Be₂⁷⁺ at a bond length of 4, lowest δu state: finding a lower bound with a short, complete proof

An electron moves around two fixed nuclei on the z axis: A, of charge 4, at z = −2, and B, of charge 4, at z = 2. Its distances are a from A and b from B. E is the lowest level with angular momentum 2 about the z axis that is odd in z. In atomic units, without the constant Coulomb energy between A and B,
  H = −∇²/2 + V, with V = −4/a − 4/b.
A large variational calculation gives a computed E, which guides the searches but is not used in the proofs. The task is to prove a lower bound without a basis set, and to find an upper bound.

Use the prolate spheroidal coordinates λ = (a + b)/4 and μ = (a − b)/4, and let p = λ² − μ², so that λ ≥ 1, −1 ≤ μ ≤ 1 and V = −4λ/p. The lowest state is unique and has no nodes beyond those that its symmetry forces, so it is χ times a function of λ and μ that is even in μ, where χ = (x + iy)²z. As ∇²χ = 0, ∇²(χf) = χΔf, where Δf = ∇²f + 2∇χ·∇f/χ. Then
  |∇λ|² = (λ² − 1)/(4p), |∇μ|² = (1 − μ²)/(4p), ∇λ·∇μ = 0, Δλ = 2λ/p − 1/(2λp), Δμ = 1/(2μp) − 2μ/p.

The local energy of φ = χ exp(−S) is
  W = Hφ/φ = V + ΔS/2 − |∇S|²/2.
For any state ψ of this form, integration by parts gives ⟨ψ|H − W|ψ⟩ = ∫|∇ψ − ψ∇φ/φ|²/2 ≥ 0, so E ≥ inf W (Barta's inequality). Here S must be finite inside the region. It may have cusps, but no kink across a surface, which would add a delta function to W. To be checked by hand, the proof must be short, so allow at most 25 terms in the numerator of W minus a constant, as one fraction in λ and μ. Limits are for ε → 0⁺. Proved bounds are rounded outwards, the window comes from the printed bounds, and its percentage is rounded up.

A beam search adds simple terms to S one at a time, within that limit, with constants sized from the variational calculation. At each step it keeps up to three forms of S, judged by their gap to the computed E and the length of the numerator, and in all it tries about 130. The steps below retrace the winning form, and show in hindsight that all but the last fall short of the final bound. Each new term is compared with others that are picked afterwards, from those that do clearly worse, or from the best few of those that are too long for the search.

Start with S = αλ, for which
  W = −α/(4λp) − α²(λ² − 1)/(8p) + (α − 4)λ/p.
A search over simple configurations finds a few that bound inf W from above.
  At λ = 1, μ = 1 − ε (at B), εW tends to C₁ = 3α/8 − 2, which must not be negative.
  At λ = 1/ε + 1, μ = 1 (far away, on the axis, on the side of B), W tends to W₁ = −α²/8.
So inf W ≤ W₁ + 3C₁ = −α²/8 + 9α/8 − 6 = −111/32 − (2α − 9)²/32. Whatever the coefficients, that is at most −3.4.

Some candidates for a term βf, with all the coefficients optimized (computed):
  f | terms in the numerator | best β | inf W
  ln(2 + λ²) | 11 | 3.0 | −2.94
  μ⁴/λ² | 13 | −1.0 | −1.96
  μ² | 6 | −0.83 | −1.83
  μ⁶ | 9 | −0.60 | −2.11
The winning form has f = μ², for which Δf = 3(1 − 3μ²)/(2p), so that S = αλ + βμ² and
  W = −α/(4λp) + β(1 − μ²)/(4p) + β/(2p) − α²(λ² − 1)/(8p) + (α − 4)λ/p − 2βμ²/p − β²μ²(1 − μ²)/(2p).
A search over simple configurations finds a few that bound inf W from above.
  At λ = 1, μ = 1 − ε (at B), εW tends to C₁ = 3α/8 − 3β/4 − 2, which must not be negative.
  At λ = 1/ε + 1, μ = 1 (far away, on the axis, on the side of B), W tends to W₁ = −α²/8.
  At λ = 1, μ = 0.5 (between A and B, 1.0 from B), W is W₂ = −β²/8 + α + β/4 − 16/3.
So inf W ≤ 7W₁/12 + 5W₂/12 + C₁/4 = −7α²/96 − 5β²/96 + 49α/96 − β/12 − 49/18 = −10343/5760 − 7(2α − 7)²/384 − (5β + 4)²/480. Whatever the coefficients, that is at most −1.795.

Some candidates for a term γf, with all the coefficients optimized (computed):
  f | terms in the numerator | best γ | inf W
  ln(3 + λ + μ) + ln(3 + λ − μ) | 24 | 2.1 | −1.728
  λ² | 8 | no gain (meaning under about 1% of what is left to gain)
  μ⁴/λ² | 15 | no gain
  1/λ | 8 | −0.26 | −1.717
The winning form has f = 1/λ, for which Δf = −3/(2λp), so that S = αλ + βμ² + γ/λ and
  W = γ(λ² − 1)/(4λ³p) + γ/(4λ³p) − (α + 4γ)/(4λp) + β(1 − μ²)/(4p) + β/(2p) + (α − 4)λ/p − 2βμ²/p − β²μ²(1 − μ²)/(2p) − (α − γ/λ²)²(λ² − 1)/(8p).
A search over simple configurations finds a few that bound inf W from above.
  At λ = 1.5, μ = 2/3 (1.7 from B), W is W₁ = −9α²/104 + αγ/13 − 8β²/117 − 2γ²/117 + 48α/65 − 9β/65 − 18γ/65 − 216/65.
  At λ = 1, μ = 2/3 (between A and B, 0.67 from B), W is W₂ = −2β²/9 + 27α/20 − 9β/20 − 27γ/20 − 36/5.
  At λ = 2, μ = 0.5 (3.0 from B), W is W₃ = −α²/10 + αγ/20 − β²/40 − γ²/160 + α/2 + β/20 − γ/10 − 32/15.
So inf W ≤ 61W₁/100 + 3W₂/100 + 9W₃/25 = −4617α²/52000 + 211αγ/3250 − 6713β²/117000 − 5933γ²/468000 + 3489α/5200 − 2079β/26000 − 6381γ/26000 − 4893/1625, which is concave. Whatever the coefficients, that is at most −1.7156.

Some candidates for a term δf, with all the coefficients optimized (computed):
  f | terms in the numerator | best δ | inf W
  μ²/(1 + μ²) | 32 | −0.12 | −1.7128
  ln(2 − μ²) | 20 | −0.17 | −1.7135
  ln(1 + μ²) | 20 | −0.20 | −1.7119
  μ⁴/λ² | 18 | 0.024 | −1.7164
  λμ² | 14 | no gain
The winning form has f = ln(1 + μ²), for which Δf = (6(1 − 3μ²)/(1 + μ²) + 4(μ⁴ − μ²)/(1 + μ²)²)/(4p), so that S = αλ + βμ² + γ/λ + δ ln(1 + μ²).
The optimum has α ≈ 3.63, β ≈ −0.644, γ ≈ −0.261 and δ ≈ −0.195. To leave room to round the coefficients, aim for E ≥ −1.712. No short proof of that is found, so settle for E ≥ −1.7125.

Round the coefficients to fractions one at a time, optimizing the rest again. Repeat with larger denominators, and keep the shortest proof found. With S = 3.63λ − 0.64μ² − 0.265/λ − 0.2 ln(1 + μ²),
  p(V + 1.7125) = 1.7125λ² − 4λ − 1.7125μ²
  pΔS/2 = 3.63λ − 0.70875/λ − 0.48 + 1.44μ² − 0.15/(1 + μ²) + 0.45μ²/(1 + μ²) + 0.1μ²/(1 + μ²)² − 0.1μ⁴/(1 + μ²)²
  p|∇S|²/2 = 0.125(0.265/λ² + 3.63)²(λ² − 1) + 0.125(1 − μ²)(−1.28μ − 0.4μ/(1 + μ²))²
The variables separate, as p(W + 1.7125) = F + G with
  F = −0.70875/λ − 0.37λ + 1.7125λ² − 0.125(0.265/λ² + 3.63)²(λ² − 1)
  G = −0.48 − 0.4773μ² + 0.2048μ⁴ − 0.15/(1 + μ²) + 0.322μ²/(1 + μ²) + 0.128μ⁴/(1 + μ²) + 0.08μ²/(1 + μ²)² − 0.08μ⁴/(1 + μ²)²
Numerically, F is lowest near λ = 1.64, at 0.63089, and G near μ = 0.00, at −0.63000. As p > 0, it is enough to prove F ≥ 0.6304 and G ≥ −0.6304.
Clearing the denominators of F,
  N = 320000λ⁴(F − 0.6304) = 2809 + 74147λ² − 226800λ³ + 248392λ⁴ − 118400λ⁵ + 20924λ⁶
Put λ = 1 + v, with v ≥ 0. Then
  N = 1072 − 4994v + 13959v² + 1248v³ − 29748v⁴ + 7144v⁵ + 20924v⁶
Rounding each coefficient down gives N ≥ 10Q, where
  Q = 107 − 500v + 1390v² + 124v³ − 2980v⁴ + 714v⁵ + 2090v⁶
    Its terms come closest to cancelling near v = 0.71, so try simple squares, including some that are small there, and choose among them by linear programming:
    = v³(5 − 7v)²(67 + 40v) + 19(2 − 7v + 6v²)² + 31 + 32v + 3v² + 45v³ + 26v⁴ + 231v⁵ + 130v⁶
Clearing the denominators of G,
  M = 10000(1 + μ²)²(0.6304 + G) = 4 + 755μ² − 2294μ⁴ + 603μ⁶ + 2048μ⁸
Using the symmetry, take 0 ≤ μ ≤ 1. Then rounding each coefficient down gives M ≥ R, where
  R = 4 + 755μ² − 2300μ⁴ + 603μ⁶ + 2040μ⁸
    Its terms come closest to cancelling near μ² = 0.53, so try simple squares, including some that are small there, and choose among them by linear programming:
    = 77μ²(7 − 13μ²)²/5 + 500μ⁴(1 − 2μ²)² + 4 + 2μ²/5 + 14μ⁴/5 + 2μ⁶/5 + 40μ⁸
In the final forms, every term is a product of squares and of factors that are nonnegative in the allowed ranges, so W ≥ −1.7125 everywhere, and E ≥ −1.7125.

For an upper bound, try ψ = χP exp(−S), with S = αλ and P a polynomial. With the parameters optimized (computed), a constant polynomial gives −1.68426.
For one more term in it, seven candidates are tried. The best, and a few of those that do clearly worse, would give:
  μ²: −1.70991
  λ³: −1.68432
  λ²: −1.68434
  μ⁴: −1.70733
  λ²μ²: −1.70644
Keep μ².
The other six are tried for the next term, and are listed in the same way:
  λ²: −1.70995
  μ⁴: −1.71026
  λ³: −1.70997
  λ: −1.70991
  λ²μ²: −1.70992
Keep μ⁴.

Take S = 26λ/7 and P = 6 + 5μ² + 2μ⁴. By the variational principle E ≤ ⟨WP² + |∇P|²/2⟩/⟨P²⟩, where ⟨X⟩ is the mean of X with weight |χ|² exp(−2S). Here
  W = V + ΔS/2 − |∇S|²/2 = −(91/λ − 169 + 28λ + 169λ²)/(98p)
  P² = 36 + 60μ² + 49μ⁴ + 20μ⁶ + 4μ⁸
  |∇P|²/2 = (25μ² + 15μ⁴ − 24μ⁶ − 16μ⁸)/(2p)
The volume element times |χ|² is proportional to λ²μ²(1 − μ²)²(λ² − 1)²(λ² − μ²), with μ from 0 to 1 and λ from 1 to ∞. Every integrand is then a polynomial times exp(−kλ), and the integrals Aₙ of λⁿ exp(−kλ) obey Aₙ = A₀ + nAₙ₋₁/k.
With the exact means, ⟨P²⟩ ≈ 63.18906 and ⟨WP² + |∇P|²/2⟩ ≈ −108.0692, which proves E ≤ −1.71025.

Together, −1.7125 ≤ E ≤ −1.71025, a window of 0.00225. The continuum for this symmetry starts at 0, so the state is bound, and the window is at most 0.14% of its binding energy.